One electron on the bare nuclei of C₃H₄FN (SMILES CC(F)C#N)

The 9 nuclei of C₃H₄FN are fixed by this idealized Z-matrix, in bohr and degrees:
C1
C2 C1 2.85
F3 C2 2.6 C1 108
C4 C2 2.8 C1 112 F3 −120
N5 C4 2.2 C2 180
H6 C1 2.05 C2 112 F3 180
H7 C1 2.05 C2 110 F3 −60
H8 C1 2.05 C2 111 F3 60
H9 C2 2.05 C1 110 H6 −60
One nonrelativistic electron in ℝ³ has H = −½Δ − Σ Zᵢ/rᵢ in atomic units. We enclose the deepest levels of this ion, C₃H₄FN³⁷⁺.

Bounds are rounded outwards (lower ones down, upper ones up). Percentages come from the printed numbers.

Near a nucleus Z, the other 8 attract by Φ + U₁ + U₂ + …, where the multipole Uₗ has the angular mean square (Mₗrˡ)²/(2l+1), so M₁ is the field. Its 1s level should be near e = −Z²/2 − Φ. Distances are shown rounded, but all sums use them unrounded.
C1: Φ = 6/2.85 + 9/4.41 + 6/4.68 + 7/6.62 + 3×1/2.05 + 1/4.04 ≈ 8.195, so e ≈ −26.195. The fields, 0.74 from C2, 0.46 from F3, 0.27 from C4, 0.24 from H6 and 4 more, combine to M₁ = 1.28; M₂ = 0.265 and M₃ = 0.199.
C2: Φ = 6/2.85 + 9/2.6 + 6/2.8 + 7/5 + 1/4.09 + 1/4.04 + 1/4.06 + 1/2.05 ≈ 10.336, so e ≈ −28.336. The fields, 1.3 from F3, 0.77 from C4, 0.74 from C1, 0.28 from N5 and 4 more, combine to M₁ = 0.931; M₂ = 0.322 and M₃ = 0.349.
F3: Φ = 6/4.41 + 6/2.6 + 6/4.40 + 7/6.34 + 1/6.22 + 1/4.90 + 1/4.93 + 1/3.82 ≈ 6.966, so e ≈ −47.466. The fields, 0.89 from C2, 0.31 from C4, 0.31 from C1, 0.17 from N5 and 4 more, combine to M₁ = 1.64; M₂ = 0.428 and M₃ = 0.134.
C4: Φ = 6/4.68 + 6/2.8 + 9/4.40 + 7/2.2 + 1/5.22 + 1/6.45 + 1/5.19 + 1/3.95 ≈ 9.445, so e ≈ −27.445. The fields, 1.4 from N5, 0.77 from C2, 0.47 from F3, 0.27 from C1 and 4 more, combine to M₁ = 0.219; M₂ = 1.03 and M₃ = 0.195.
N5: Φ = 6/6.62 + 6/5 + 9/6.34 + 6/2.2 + 1/6.81 + 1/8.51 + 1/6.79 + 1/5.96 ≈ 6.832, so e ≈ −31.332. The fields, 1.2 from C4, 0.24 from C2, 0.22 from F3, 0.14 from C1 and 4 more, combine to M₁ = 1.89; M₂ = 0.663 and M₃ = 0.271.

Cutting space into disjoint balls and their exterior, with Neumann conditions, lowers every level. For a nucleus alone in a ball of radius d, the slopes of hydrogen's regular s and p solutions at Zd give floors, in units of Z²: F (d = 1.2) has its first two levels above −0.501×81 and −0.136×81; N (d = 0.8) has its first two levels above −0.503×49 and −0.181×49; C (d = 0.9) has its first two levels above −0.504×36 and −0.183×36; H (d = 0.6) has no level under −2.557. In C2's ball the others attract by at most Σ Z/(distance − 0.9) ≈ 6/1.95 + 9/1.7 + 6/1.9 + 7/4.1 + 1/3.19 + 1/3.14 + 1/3.16 + 1/1.15, which rounds up to 15.1. The exterior's potential is harmonic, so it is lowest on some ball's surface. For each ball, here are that attraction, the floors under its first two levels, and the floor under the potential on its surface.
ball | others | first | second | surface
C1 | 11.4 | −29.6 | −18.0 | −18.1
C2 | 15.1 | −33.3 | −21.7 | −21.8
F3 | 10.6 | −51.2 | −21.7 | −18.1
C4 | 13.7 | −31.9 | −20.3 | −20.4
N5 | 9.1 | −33.8 | −18.0 | −17.9
H9 (the worst H) | 12.5 | −15.1 | – | −14.2
So at most 5 levels lie under ρ = −21.8, set by C2's surface, and the ground energy is at least −51.2, against −722 for the united atom.

With that count, Temple's lower bound lies about σ²/(−21.8 − e) under the energy of a trial function with variance σ². A plain 1s has σ² ≈ M₁²/Z² + 9M₂²/2Z⁴ + 45M₃²/Z⁶. The factor 1 + Σ Uₗ(1/(lZ²) + r/((l+1)Z)), over l ≤ L, cancels those multipoles and gains about 9M₁²/4Z⁴ + 15M₂²/2Z⁶ + 525M₃²/8Z⁸.
C1: σ² ≈ 1.28²/36 + 0.265²/288 + 0.199²/1037 ≈ 0.046, and with every remainder bounded it is at most 0.047, costing 0.047/4.40 = 0.011. Polarizing gains 0.0028 + 1.1×10⁻⁵ + 1.5×10⁻⁶, and leaves σ² ≤ 0.00057, 0.00015, 9.1×10⁻⁵ for L = 1, 2, 3.
C2: σ² ≈ 0.931²/36 + 0.322²/288 + 0.349²/1037 ≈ 0.025, and with every remainder bounded it is at most 0.025, costing 0.025/6.54 = 0.0038. Polarizing gains 0.0015 + 1.7×10⁻⁵ + 4.8×10⁻⁶, and leaves σ² ≤ 0.00053, 0.00019, 3.7×10⁻⁵ for L = 1, 2, 3.
F3: σ² ≈ 1.64²/81 + 0.428²/1458 + 0.134²/11810 ≈ 0.033, and with every remainder bounded it is at most 0.034, costing 0.034/25.7 = 0.0013. Polarizing gains 0.00092 + 2.6×10⁻⁶ + 2.7×10⁻⁸, and leaves σ² ≤ 0.00017, 8.7×10⁻⁶, 6.6×10⁻⁶ for L = 1, 2, 3.
C4: σ² ≈ 0.219²/36 + 1.03²/288 + 0.195²/1037 ≈ 0.0051, and with every remainder bounded it is at most 0.0053, costing 0.0053/5.65 = 0.00094. Polarizing gains 8.3×10⁻⁵ + 0.00017 + 1.5×10⁻⁶, and leaves σ² ≤ 0.0040, 8.7×10⁻⁵, 4.3×10⁻⁵ for L = 1, 2, 3.
N5: σ² ≈ 1.89²/49 + 0.663²/534 + 0.271²/2614 ≈ 0.074, and with every remainder bounded it is at most 0.074, costing 0.074/9.53 = 0.0078. Polarizing gains 0.0033 + 2.8×10⁻⁵ + 8.4×10⁻⁷, and leaves σ² ≤ 0.0014, 0.00015, 0.00011 for L = 1, 2, 3.

Lehmann's method treats the 5 functions together: if (H−λ)(H−ρ) is negative on the span of m of them, m levels lie between λ and ρ. Terms between sites are bounded by Cauchy–Schwarz. This and Ritz's upper bounds take 0.5 s of interval arithmetic. The table has each level's enclosure without polarization, its widths before rounding as L grows, and the best enclosure.
level | near | L=0 | widths at L=1, 2, 3 | best | width/Φ
1 | F3 | [−47.4669, −47.4655] | 7×10⁻⁶, 3×10⁻⁷, 2×10⁻⁷ | [−47.4664748, −47.4664745] | 4×10⁻⁶%
2 | N5 | [−31.3403, −31.3324] | 0.0001, 1×10⁻⁵, 1×10⁻⁵ | [−31.335867, −31.335856] | 0.0002%
3 | C2 | [−28.3396, −28.3357] | 8×10⁻⁵, 3×10⁻⁵, 6×10⁻⁶ | [−28.337297, −28.337289] | 8×10⁻⁵%
4 | C4 | [−27.44633, −27.44538] | 0.0007, 2×10⁻⁵, 1×10⁻⁵ | [−27.44566, −27.44564] | 0.0002%
5 | C1 | [−26.206, −26.194] | 0.0001, 3×10⁻⁵, 2×10⁻⁵ | [−26.19782, −26.19779] | 0.0004%

The C levels spread over at least 2.13, from C2 up to C1. To more digits N5's e is in [−31.3324662, −31.3324661], so level 2 lies between 0.00338 and 0.00341 below it. The balls' −51.2 was 7.9% too low.